Random isotopes in a harmonic Lieb lattice: the zero-point energy

Atoms of mass 1 on the infinite Lieb lattice (A sites at the corners of squares and B sites on their edges) have one displacement x each. An A site (1/3 of all) has 4 neighbours, and a B site has 2 neighbours. A bond costs ½K(x_i − x_j)², with K = 1. Independently, with probability 1/5, each B atom has its mass multiplied by 9.
Bound the quantum ground-state energy per atom, e, with ħ = 1.

Bounds and ranges, including those in percent, are rounded outwards (lower ends down, upper ends up). Gaps and other percentages come from the printed bounds.

Let ξ = 1 or 1/9 be the factor on a B atom's inverse mass, so that ξ_k = ⟨ξᵏ⟩ = 37/45, 65/81, 2917/3645, 5249/6561. With D the force-constant matrix in mass-weighted coordinates, e = ½ tr √D per atom. This is 0.75734 to 0.75739 if every ξ = 1, and 0.46917 to 0.46919 if every ξ = 1/9. It is jointly concave in the ξ's and, as a trace norm, jointly convex in their square roots. By Jensen's inequality, the uniform crystal with ξ = 37/45 gives e ≤ 0.7162, and that with ξ = 169/225 = ⟨√ξ⟩² gives e ≥ 0.6985. With Φ the force constants, D has the spectrum of D′ = √Φ M⁻¹ √Φ, which is linear in the ξ's. Raising one ξ lowers D′^(−1/2), and with it the slope of e in any other, so e is also concave in the probability. Two pure domains thus give e ≥ 4/5 × 0.75734 + 1/5 × 0.46917 ≥ 0.6997.

At most μ₀ = 1 mode per atom can have ω > 0. The moments μ_k = tr Dᵏ per atom are sums over closed walks on the atoms. Staying has the weight 4/m on A and 2/m on B, and stepping along a bond −K/m. Using one B atom j times brings a factor ξ_j:
μ₁ = 4/3 + (4/3)ξ₁ = 328/135
μ₂ = 16/3 + (8/3)ξ₁ + (8/3)ξ₂ = 11744/1215
μ₃ = 64/3 + 16ξ₁ + 8ξ₂ + (16/3)ξ₃ = 494008/10935
μ₄ = 256/3 + (256/3)ξ₁ + 48ξ₂ + 8ξ₁² + (64/3)ξ₃ + (32/3)ξ₄ ≈ 225.0294

Now 2e sums ω over the modes, and μ_k sums ω²ᵏ. By Hölder's inequality, e ≤ ½√(μ₀μ₁) ≤ 0.7794 and e ≥ ½√(μ₁³/μ₂) ≥ 0.6090. Polynomials that are nonnegative for ω ≥ 0 and have no odd power beyond ω, summed over the modes, do better:
(ω − 1)²(ω − 2)²(ω² + 6ω + 11) = ω⁶ − 12ω⁴ + 75ω² − 108ω + 44 ≥ 0, so 216e ≤ 44μ₀ + 75μ₁ − 12μ₂ + μ₃, or e ≤ 0.7195.
ω(ω − 1.5)²(ω − 2.5)²(316ω³ + 2528ω² + 7201ω + 7680) = 316ω⁸ − 5597ω⁶ + 36387.25ω⁴ − 129135.9375ω² + 108000ω ≥ 0, so 216000e ≥ 129135.9375μ₁ − 36387.25μ₂ + 5597μ₃ − 316μ₄, or e ≥ 0.6656.

Such polynomials with n double roots need the moments up to μ_2n, and the best roots are Gauss nodes. The moments are exact, from an expansion in the fluctuations of ξ with the listed number of terms.
n | μ_2n/μ_(2n−1) | terms | e ≥ | e ≤ | gap/upper bound | seconds from n − 1 to n
2 | 4.98 | 25 | 0.675 | 0.717 | 5.9% | 0.002
3 | 5.20 | 79 | 0.6850 | 0.7063 | 3.0% | 0.002
4 | 5.29 | 236 | 0.6926 | 0.7029 | 1.5% | 0.002
5 | 5.36 | 652 | 0.6947 | 0.7017 | 1.0% | 0.003
6 | 5.41 | 1771 | 0.6973 | 0.7010 | 0.53% | 0.006
8 | 5.50 | 12614 | 0.69907 | 0.70061 | 0.22% | 0.03
10 | 5.56 | 85940 | 0.69963 | 0.70046 | 0.12% | 0.2
12 | 5.61 | 571266 | 0.69987 | 0.70038 | 0.073% | 3
14 | 5.65 | 3733959 | 0.70000 | 0.70034 | 0.049% | 23
In all, 0.70000 ≤ e ≤ 0.70034.

The random mixture lies 0.03% to 0.10% above two pure domains, so zero-point motion strictly favours demixing. At other probabilities, with n = 13 or the domains for the lower bound:
probability | μ₁ | μ₂ | e ≥ | e ≤ | excess over domains
0.1 | 344/135 | 10.166 | 0.72861 | 0.72894 | 0.005% to 0.058%
0.25 | 64/27 | 2288/243 | 0.68555 | 0.68604 | 0.03% to 0.11%
0.5 | 56/27 | 1984/243 | 0.61355 | 0.61418 | 0.04% to 0.16%
0.75 | 16/9 | 560/81 | 0.54122 | 0.54192 | at most 0.14%
0.9 | 1.6 | 832/135 | 0.49798 (domains) | 0.49837 | at most 0.077%